Casimir bounds for Fe₈ as a sulfide-bridged trigonal prism with both ends capped

All 8 sites are Fe³⁺ (s = 5/2). H = Σ J Sᵢ·Sⱼ over 15 bonds (model values, cm⁻¹):
J = 300 on 2–5, 3–6, 4–7
J = 250 on 1–2, 1–3, 1–4, 5–8, 6–8, 7–8
J = 200 on 2–3, 2–4, 3–4, 5–6, 5–7, 6–7
Bound E₀, the lowest of its 1,679,616 energies, by splitting H into solvable pieces.

Bounds are rounded outwards (lower ones down, upper ones up). Gaps, the slack and its shares come from the printed numbers.

If H is a sum of pieces, E₀ is at least the sum of their lowest eigenvalues. S(A) sums the spins on the sites A, so S(A)² = Σ s(s+1) + 2Σ Sᵢ·Sⱼ. Two such spins of sizes a and b, coupled to c (written a ⊗ b → c), have S(A)·S(B) = [c(c+1) − a(a+1) − b(b+1)]/2. Images are under the 12 symmetries generated by (3 4)(6 7), (2 3)(5 6) and (1 8)(2 5)(3 6)(4 7).

Minimizing each bond, E₀ ≥ −6×250×(5/2)×(5/2 + 1) − 6×200×(5/2)×(5/2 + 1) − 3×300×(5/2)×(5/2 + 1) = −31500. That would need S₂·S(1,3,4,5) = −4×8.75 = −35, below its minimum −27.5.

A star is a site with some of its neighbours. A linear program shares the couplings among stars:
  100 S₂·S(1,3,4,5) ≥ −100×(5/2)×(10 + 1) = −2750 [6 images]
  100 S₁·S(2,3,4) ≥ −100×(5/2)×(15/2 + 1) = −2125; likewise S₈·S(5,6,7)
  50 S₂·S(1,5) ≥ −50×(5/2)×(5 + 1) = −750; likewise S₃·S(1,6), S₄·S(1,7), S₅·S(2,8), S₆·S(3,8) and S₇·S(4,8)
Pairs in several pieces get their full J: 2×100 + 50 = 250 on 1–2; 2×100 = 200 on 2–3; 2×100 + 2×50 = 300 on 2–5 (and pairs equivalent by symmetry). So E₀ ≥ −6×2750 − 2×2125 − 6×750 = −25250. No weights do better: ⟨Sᵢ·Sⱼ⟩ = −85/12 on 1–2, 1–3, 1–4, 5–8, 6–8, 7–8; −6.25 on 2–3, 2–4, 3–4, 5–6, 5–7, 6–7; −95/12 on 2–5, 3–6, 4–7 obeys all such inequalities at this energy. But it makes S(1,2,3,4)² = 35 + 2×(−3×85/12 − 3×6.25) = −45, below its minimum 0.

Adding triangles and tetrahedra:
  100 S(1,2,3,4)² ≥ 0; likewise S(5,6,7,8)²
  50 S₂·S(1,5) ≥ −50×(5/2)×(5 + 1) = −750; likewise S₃·S(1,6), S₄·S(1,7), S₅·S(2,8), S₆·S(3,8) and S₇·S(4,8)
  200 S₂·S₅ ≥ −200×(5/2)×(5/2 + 1) = −1750; likewise S₃·S₆ and S₄·S₇
Pairs in several pieces get their full J: 200 + 50 = 250 on 1–2; 200 + 2×50 = 300 on 2–5 (and pairs equivalent by symmetry). Subtract the squares' s(s+1) terms, 800×8.75 = 7000. So E₀ ≥ −6×750 − 3×1750 − 7000 = −16750. Bicliques such as S(1,2)·S(3,4) gain nothing.

S(A)², S(B)² and S(A)·S(B) commute, so mixed pieces are solvable too, bonded or not:
  −21 S₁·S(5,6,7,8) + 13 S(5,6,7,8)² is least at 5/2 ⊗ 2 → 9/2: −21×5 + 13×6 = −27 [2 images]
  46 S₂·S(1,3,4,5) + 11.5 S(1,3,4,5)² is least at 5/2 ⊗ 5 → 5/2: 46×(−15) + 11.5×30 = −345 [6 images]
  17 S₁·S(2,3,4) + 4.5 S(2,3,4)² is least at 5/2 ⊗ 9/2 → 2: 17×(−13.75) + 4.5×24.75 = −122.375 [2 images]
  −48 S₁·S(5,6,7) + 13.5 S(5,6,7)² is least at 5/2 ⊗ 7/2 → 6: −48×8.75 + 13.5×15.75 = −207.375 [2 images]
  69 S(1,8)·S(2,5) + 7 S(1,8)² + 104 S(2,5)² is least at 0 ⊗ 0 → 0: 69×0 + 7×0 + 104×0 = 0 [3 images]
  −23 S₂·S(6,7,8) + 11.5 S(6,7,8)² is least at 5/2 ⊗ 5/2 → 5: −23×6.25 + 11.5×8.75 = −43.125 [6 images]
Pairs in several pieces get their full J: 69 + 46 + 26 + 4×23 + 17 = 250 on 1–2; 69 + 23 − 21 − 23 − 48 = 0 on 1–5; 3×14 − 2×21 = 0 on 1–8; 2×46 + 27 + 26 + 2×23 + 9 = 200 on 2–3; 208 + 2×46 = 300 on 2–5; 2×23 − 2×23 = 0 on 2–6 (and pairs equivalent by symmetry). Subtract the squares' s(s+1) terms, 1361×8.75 = 11908.75. So E₀ ≥ −2×27 − 6×345 − 2×122.375 − 2×207.375 − 6×43.125 − 11908.75 = −14951.

Any state's mean energy bounds E₀ from above. A collinear state with 3, 4, 5, 8 down frustrates 1–2, 3–4, 5–8, 6–7 and gives −3×1875 − 4×1562.5 − 4×1250 + 2×1250 + 2×1562.5 = −11250. In a coupled state Sᵢ acts as gᵢS(A) (projection theorem), with g = 1 at first. Joining A to B adds the energy K times the product S(A)·S(B), where K = Σ J gᵢgⱼ over the bonds between them:
  Align S(1,6) to 5: g = 1/2.
  Align S(2,7) to 5: g = 1/2.
  Align S(3,8) to 5: g = 1/2.
  Align S(4,5) to 5: g = 1/2.
  S(2,7) with S(4,5), 5 ⊗ 5 → 0: product (0 − 30 − 30)/2 = −30, K = 2×200×(1/2)×(1/2) + 2×300×(1/2)×(1/2) = 250, energy −7500.
  S(1,6) with S(3,8), 5 ⊗ 5 → 0: product (0 − 30 − 30)/2 = −30, K = 2×250×(1/2)×(1/2) + 300×(1/2)×(1/2) = 200, energy −6000.
So E₀ ≤ −7500 − 6000 = −13500, with S = 0.

method | certified E₀ | relative gap to −13897
15 bonds | ≥ −31500 | 127%
+ 74 stars | ≥ −25250 | 82%
+ 10 triangles and tetrahedra | ≥ −16750 | 21%
+ 9 bicliques | ≥ −16750 | 21%
21 pieces as above | ≥ −14951 | 7.6%
best mixed pieces found (<0.1 s) | ≥ −14945 | 7.5%
SDP, ⟨O†O⟩ ≥ 0 for O linear in the spins (6 moments, <0.1 s) | ≥ −15860 | 14%
SDP, O quadratic (59 moments, <0.1 s) | ≥ −14278 | 2.7%
collinear | ≤ −11250 | 19%
coupled | ≤ −13500 | 2.9%
matrix-product state (80 multiplets kept, S = 1, 3 s) | ≤ −13897 | 0

Uncertified ⟨Sᵢ·Sⱼ⟩, averaged over images, in the matrix-product state (coupled state in brackets): −3.30 (−2.50) on 1–2, −1.64 (−2.50) on 2–3, −7.75 (−7.50) on 2–5. The last split's slack, −13897 + 14951 = 1054, divides among its pieces by how far their means in that state (from unrounded correlations) exceed their minima:
piece | mean | minimum | share with images
69 S(1,8)·S(2,5) + 7 S(1,8)² + 104 S(2,5)² | 165 | 0 | 47%
46 S₂·S(1,3,4,5) + 11.5 S(1,3,4,5)² | −317 | −345 | 16%
−23 S₂·S(6,7,8) + 11.5 S(6,7,8)² | −17 | −43.125 | 15%
−21 S₁·S(5,6,7,8) + 13 S(5,6,7,8)² | 27 | −27 | 10%
−48 S₁·S(5,6,7) + 13.5 S(5,6,7)² | −172 | −207.375 | 7%
17 S₁·S(2,3,4) + 4.5 S(2,3,4)² | −95 | −122.375 | 5%